How strongly is ⁹Be–²⁰Ne bound?

Let ρ = r/(4.3 Å) > 0 be the scaled separation in ⁹Be–²⁰Ne, and u = 1/ρ. At rotational quantum number J, in cm⁻¹,

H = −B d²/dρ² + BJ(J + 1)u² + V, B = 0.1468, V = −11.9u⁶ − 48.5u⁸ + 44.9u¹⁰.

B belongs to the reduced mass 6.212 daltons. V was fitted to counterpoise-corrected CCSD(T) energies in a diffuse triple-zeta basis from 3.7 to 8.9 Å (rms error 2% of the depth), so its coefficients are not the true long-range constants. The rounded numbers define H, whose continuum starts at 0.

Bound the lowest energy E at J = 0, and find the highest J at which H has a negative eigenvalue. All claims are about this model, not about experiment.

Bounds, including the tabulated min U and any figure marked "at least" or "at most", are rounded outwards (lower ones down, upper ones up). The percentages below come from the printed numbers.

V is lowest at u = 1.0100 (r = 4.258 Å), so E ≥ −15.554. The harmonic quantum there is 18.50. For any W(u), H = B(−d/dρ + W)(d/dρ + W) + U at J = 0, with U = V − 0.1468(W² + u² dW/du), so E ≥ min U. The wall 44.9u¹⁰ keeps U bounded below only if W has degree at most 5, with a top coefficient of at most 17.5 in size. With a constant and one power, the bounds and their slack (the distance to the best upper bound below, −7.802420) are:

W | min U | slack/zero-point energy (7.75)
9.7 − 10u | −14.1 | 81%
9.2 − 10u² | −12.7 | 63%
8.7 − 10u³ | −11.4 | 46%
8.28 − 10u⁴ | −10.1 | 30%
7.77 − 10u⁵ | −8.9 | 14%

The best of these has U ≈ −8.863 + 22.813u⁵ − 4.560u⁶ − 48.500u⁸ + 30.220u¹⁰, with minima −8.86 at u = 0 and −8.89 at u = 1. Each row below adds the power for which the search found the highest bound (the time is for its last solution alone):

added | W | min U | slack | time
u³ | 6.277 + 7.404u³ − 16.47u⁵ | −7.823 | 0.27% | 200 ms
u² | 7.1109 − 4.4634u² + 12.0368u³ − 17.477u⁵ | −7.8114 | 0.12% | 400 ms
u⁴ | 7.29375 − 5.7187u² + 13.8907u³ − 0.85u⁴ − 17.409u⁵ | −7.8097 | 0.094% | 100 ms
u | 5.278192 + 14.756154u − 42.163759u² + 54.693615u³ − 22.039362u⁴ − 13.318992u⁵ | −7.802455 | 0.00045% | 200 ms

From above, ρ^56 exp(−51.8ρ) has ⟨uⁿ⟩ = 103.6ⁿ(112 − n)!/112!. Its kinetic energy is 3.549 and ⟨V⟩ = −8.542 − 33.570 + 31.139, so E ≤ −7.42. With the same exponential, Ritz's method gives −7.770 with ρ^55 to ρ^58, −7.80149 with ρ^53 to ρ^62 and −7.802420 with ρ^46 to ρ^75. The dissociation energy of ⁹Be–²⁰Ne thus lies in [7.802420, 7.802455] cm⁻¹, at least 50.1% of the well's depth. The harmonic level, min V plus half the quantum or −6.304, is too high by at least 1.4.

Rotation unbinds the pair once 0.1468J(J + 1) + U/u² ≥ 0 everywhere. With W = 0, V/u² ≥ −15.76, which rules out J ≥ 10. With W = 7.86u − 11.5u⁵,

U/u² ≈ −10.223 + 23.080u⁴ − 48.500u⁶ + 25.486u⁸ ≥ −10.224,

and 0.1468·8·9 = 10.5696 rules out J ≥ 8. At J = 7, 60 powers of ρ give an energy of at most −0.980. So the last bound rotational level of ⁹Be–²⁰Ne has J = 7.

Gaps and ratios use the printed bounds unless stated. Intermediate decimals and uncertified values are each rounded from full precision, but the harmonic level uses the printed min V and quantum. The final lower bound is that of the W with 6 adjustable terms.